Bounds on the lowest ²Σ⁺ and ⁴Σ⁺ levels of three electrons on charges 3/2, 3/2 and 1/2 (line, R = 1.25 bohr)

Three electrons move in the continuum around fixed point charges: X(1), X(2) and X(3) lie on a line in that order, with spacing R, where R = 1.25. In atomic units Ĥ = h₁ + h₂ + h₃ + 1/r₁₂ + 1/r₁₃ + 1/r₂₃, with h = −∇²/2 − (3/2)/r_X(1) − (3/2)/r_X(2) − (1/2)/r_X(3). Energies omit the Coulomb energy among the centres, (3/4)/1.25 + (9/4)/1.25 + (3/4)/2.5 = 2.7. The point group is C∞v, of whose rotations about the z axis only multiples of 45° are used to sort the states. In each of the sectors ²Σ⁺ (totally symmetric) and ⁴Σ⁺, the levels are E₀ ≤ E₁ ≤ …, with each multiplet counted once. Enclose E₀.

Bounds are rounded outwards (lower ones and ρ down, upper ones up). Percentage gaps come from the printed numbers.

The simplest bound unites the centres. With the hydrogen-like g_A = −∇²/2 − 3.5/r_A, h = (3/7)g_X(1) + (3/7)g_X(2) + (1/7)g_X(3), so dropping the repulsion and filling each g's shells gives at least −13.78125 for doublets (1s² 2s) and −9.1875 for quartets (1s 2s 2p). The states of h below −0.297 are counted by the eigenvalues above 1 of its Birman–Schwinger kernel. Expanding that in 1518 Sturmians, with a bound on the rest, shows that eigenvalue number 31 is at most 0.952, so there are only 30: 10×σ + 6×π + 3×δ + φ. Gaussian orbitals |i⟩ approximate those, and 3×σ + 2×π more allow for correlation. Bounds on their residuals prove h ≥ Σ eᵢ|i⟩⟨i| − 0.297(1 − P), where P projects on all 37. These are the main ones used below, with their radius about the centre of charge, their mean inverse distance from each kind of centre (which shows where they sit) and their e:

orbital | √⟨r²⟩ | ⟨1/r_X(1)⟩ | ⟨1/r_X(2)⟩ | ⟨1/r_X(3)⟩ | e
1σ | 1.01 | 1.22 | 1.42 | 0.61 | −2.8459
2σ | 1.47 | 1.16 | 1.01 | 0.71 | −1.8174
1π | 2.01 | 0.59 | 0.63 | 0.46 | −1.1972
3σ | 2.64 | 0.46 | 0.63 | 0.56 | −1.0563
4σ | 3.0 | 0.52 | 0.45 | 0.53 | −0.8008
5σ | 3.6 | 0.41 | 0.39 | 0.33 | −0.7079
1δ | 3.5 | 0.33 | 0.34 | 0.30 | −0.6252
6σ | 5.3 | 0.25 | 0.30 | 0.27 | −0.5256
1φ | 5.6 | 0.21 | 0.21 | 0.20 | −0.3707

Without repulsion a configuration has its bare energy, the sum of its e. Bazley's projection restores part of the repulsion: by Cauchy–Schwarz, 1/r₁₂ is at least the operator that is (Q r₁₂ Q)⁻¹ on a set Q of orbital pairs and 0 elsewhere. One use of it is to split Ĥ into pairs, as half the sum of hᵢ + hⱼ + 2/rᵢⱼ. Each term is then above −3.565 (³Σ⁺) as a triplet and −4.047 (¹Σ⁺) as a singlet. That gives (3/4)(−3.565 − 4.047) ≥ −5.709 for doublets, which have on average 3/2 pairs of each kind, and (3/2)(−3.565) ≥ −5.348 for quartets, whose three pairs are all triplets. With the three projected repulsions kept together, a state with an electron outside P is only known to lie above the other two electrons' bound plus that electron's −0.297. That is a ceiling on the bounds, at −4.809 − 0.297 = −5.106 for doublets and −4.091 − 0.297 = −4.388 for quartets. With all pairs in Q, the sectors with the lowest bounds are:

sector | lowest configuration | bare | configurations | E₀ ≥
²Σ⁺ | (1σ)² 2σ | −2.8459 − 2.8459 − 1.8174 = −7.5092 | 1933 | −5.410
²Π | (1σ)² 1π | −2.8459 − 2.8459 − 1.1972 = −6.8890 | 2816 | ceiling
²Δ | (1σ)² 1δ | −2.8459 − 2.8459 − 0.6252 = −6.3170 | 2081 | ceiling
²Φ | (1σ)² 1φ | −2.8459 − 2.8459 − 0.3707 = −6.0625 | 1402 | ceiling
²Σ⁻ | 1σ (1π)² | −2.8459 − 1.1972 − 1.1972 = −5.2403 | 1205 | ceiling
⁴Σ⁺ | 1σ 2σ 3σ | −2.8459 − 1.8174 − 1.0563 = −5.7196 | 797 | −4.418
⁴Π | 1σ 2σ 1π | −2.8459 − 1.8174 − 1.1972 = −5.8605 | 1313 | −4.410
⁴Δ | 1σ 2σ 1δ | −2.8459 − 1.8174 − 0.6252 = −5.2885 | 955 | ceiling
⁴Σ⁻ | 1σ (1π)² | −2.8459 − 1.1972 − 1.1972 = −5.2403 | 667 | ceiling
⁴Φ | 1σ 2σ 1φ | −2.8459 − 1.8174 − 0.3707 = −5.0340 | 634 | ceiling

The next bare energies in ²Σ⁺ are (1σ)² 3σ at −6.7481, (1σ)² 4σ at −6.4926 and 1σ (2σ)² at −6.4807. The next bare energies in ⁴Σ⁺ are 1σ 2σ 4σ at −5.4641, 1σ 2σ 5σ at −5.3712 and 1σ 2σ 6σ at −5.1889. With Q limited to pairs of the lowest orbitals (32 s in all), the ceiling and the first two levels' bounds are:

orbitals | ²Σ⁺ ceiling | E₀ ≥ | E₁ ≥ | ⁴Σ⁺ ceiling | E₀ ≥ | E₁ ≥
2 | −5.192 | −5.952 | −5.696 | −4.435 | −5.194 | −4.939
4 | −5.186 | −5.946 | −5.690 | −4.435 | −5.194 | −4.939
5 | −5.167 | −5.671 | −5.578 | −4.422 | −4.926 | −4.833
7 | −5.164 | −5.505 | −5.392 | −4.415 | −4.644 | −4.545
13 | −5.161 | −5.499 | −5.390 | −4.414 | −4.643 | −4.544
18 | −5.156 | −5.493 | −5.249 | −4.411 | −4.504 | −4.453
30 | −5.153 | −5.487 | −5.163 | −4.409 | −4.450 | ceiling
33 | −5.149 | −5.468 | −5.158 | −4.405 | −4.443 | ceiling
37 | −5.106 | −5.410 | −5.108 | −4.388 | −4.418 | ceiling

For a normalized ψ of K symmetrized correlated Gaussians, λ = ⟨Ĥ⟩ is an upper bound and r = (Ĥ − λ)ψ is the residual. If λ < ρ ≤ E₁, then (Ĥ − E₀)(Ĥ − ρ) ≥ 0, which gives Temple's E₀ ≥ λ − ‖r‖²/(ρ − λ). Even with half its kinetic energy, h is certified to stay above −4.1. So with T the electrons' kinetic energy and any s > 0, Ĥ + c ≥ (T + s)/2 for c = 12.3 + s/2. Dividing the product by Ĥ + c discounts the residual's short wavelengths, and gives the weighted bound E₀ ≥ λ − μ(ρ + c)/(ρ − λ) for a certified μ ≥ 2⟨r|(T + s)⁻¹|r⟩. Both norms are rounded up far enough to cover the rounding of λ.

²Σ⁺ has ρ = −5.108, s = 2 and c = 13.3:

K | λ | ‖r‖² | μ | Temple's bound | weighted bound | seconds
4 | −5.158 | 4.40 | 0.280 | −93.2 | −51.034 | 0.3
8 | −5.249 | 3.56 | 0.151 | −30.5 | −14.022 | 0.7
16 | −5.303 | 2.73 | 0.0699 | −19.4 | −8.240 | 1.6
32 | −5.328 | 1.87 | 0.0283 | −13.83 | −6.382 | 4.2
64 | −5.338 | 1.09 | 0.00855 | −10.08 | −5.643 | 14
128 | −5.3410 | 0.598 | 0.00240 | −7.91 | −5.4254 | 47
256 | −5.3417 | 0.286 | 0.000499 | −6.57 | −5.3592 | 170

In the last row ρ − λ = 0.2337, so the weighted bound subtracts 0.000499·8.192/0.2337 ≤ 0.0175.

⁴Σ⁺ has ρ = −4.388, s = 5 and c = 14.8:

K | λ | ‖r‖² | μ | Temple's bound | weighted bound | seconds
4 | −4.297 | 3.37 | 0.126 | no bound | no bound | 0.3
8 | −4.352 | 2.55 | 0.0610 | no bound | no bound | 0.7
16 | −4.383 | 1.89 | 0.0297 | no bound | no bound | 1.6
32 | −4.397 | 1.24 | 0.00948 | −142.2 | −15.365 | 4.5
64 | −4.401 | 0.683 | 0.00322 | −57.0 | −6.980 | 12
128 | −4.403 | 0.411 | 0.000833 | −31.9 | −4.982 | 39
256 | −4.403 | 0.216 | 0.000196 | −18.9 | −4.540 | 170

In the last row ρ − λ = 0.015, so the weighted bound subtracts 0.000196·10.412/0.015 ≤ 0.137.

Here are the lower bounds together. In brackets is each one's gap to the best upper bound, relative to the ionization energy (the ion's ground energy, from a separate trial function, less this level's upper bound: −4.767 + 5.341 = 0.574 for ²Σ⁺) and the mean electron repulsion (1.154 for ⁴Σ⁺).

method | ²Σ⁺ | ⁴Σ⁺
united centres | −13.782 (1470%) | −9.188 (415%)
bare | −7.5092 (378%) | −5.7196 (114%)
pairs | −5.709 (64%) | −5.348 (82%)
Bazley, 37 orbitals | −5.410 (12%) | −4.418 (1.3%)
Temple | −6.57 (214%) | −18.9 (1256%)
weighted | −5.3592 (3.0%) | −4.540 (12%)
E₀ ∈ | [−5.3592, −5.3417] | [−4.418, −4.403]

⁴Σ⁺ − ²Σ⁺ is in [0.9237, 0.9562], and the first row whose bound on ⁴Σ⁺ proves that order is "Bazley, 37 orbitals". Adding 2.7 for the centres puts ⁴Σ⁺ above −1.718, at least 0.657 above separated centres with one 1s electron on a charge 3/2, one 1s electron on another charge 3/2 and one 1s electron on a charge 1/2 (−9/8 − 9/8 − 1/8 = −2.375). The lowest doublet is ²Σ⁺, as the same methods give at least −5.106 in every other sector. With only ⁴Π ≥ −4.410 from Bazley's projection, this does not prove ⁴Σ⁺ to be the lowest quartet. The last trial functions have these means, which are not bounds (Σ runs over the electrons or their pairs, and equivalent centres are averaged):

state | kinetic energy | r₁₂ | Σ1/rᵢⱼ | Σ1/r_X(1) | Σ1/r_X(2) | Σ1/r_X(3)
²Σ⁺ | 3.246 | 2.08 | 1.877 | 3.090 | 3.242 | 1.933
⁴Σ⁺ | 3.113 | 3.33 | 1.154 | 2.554 | 2.665 | 1.686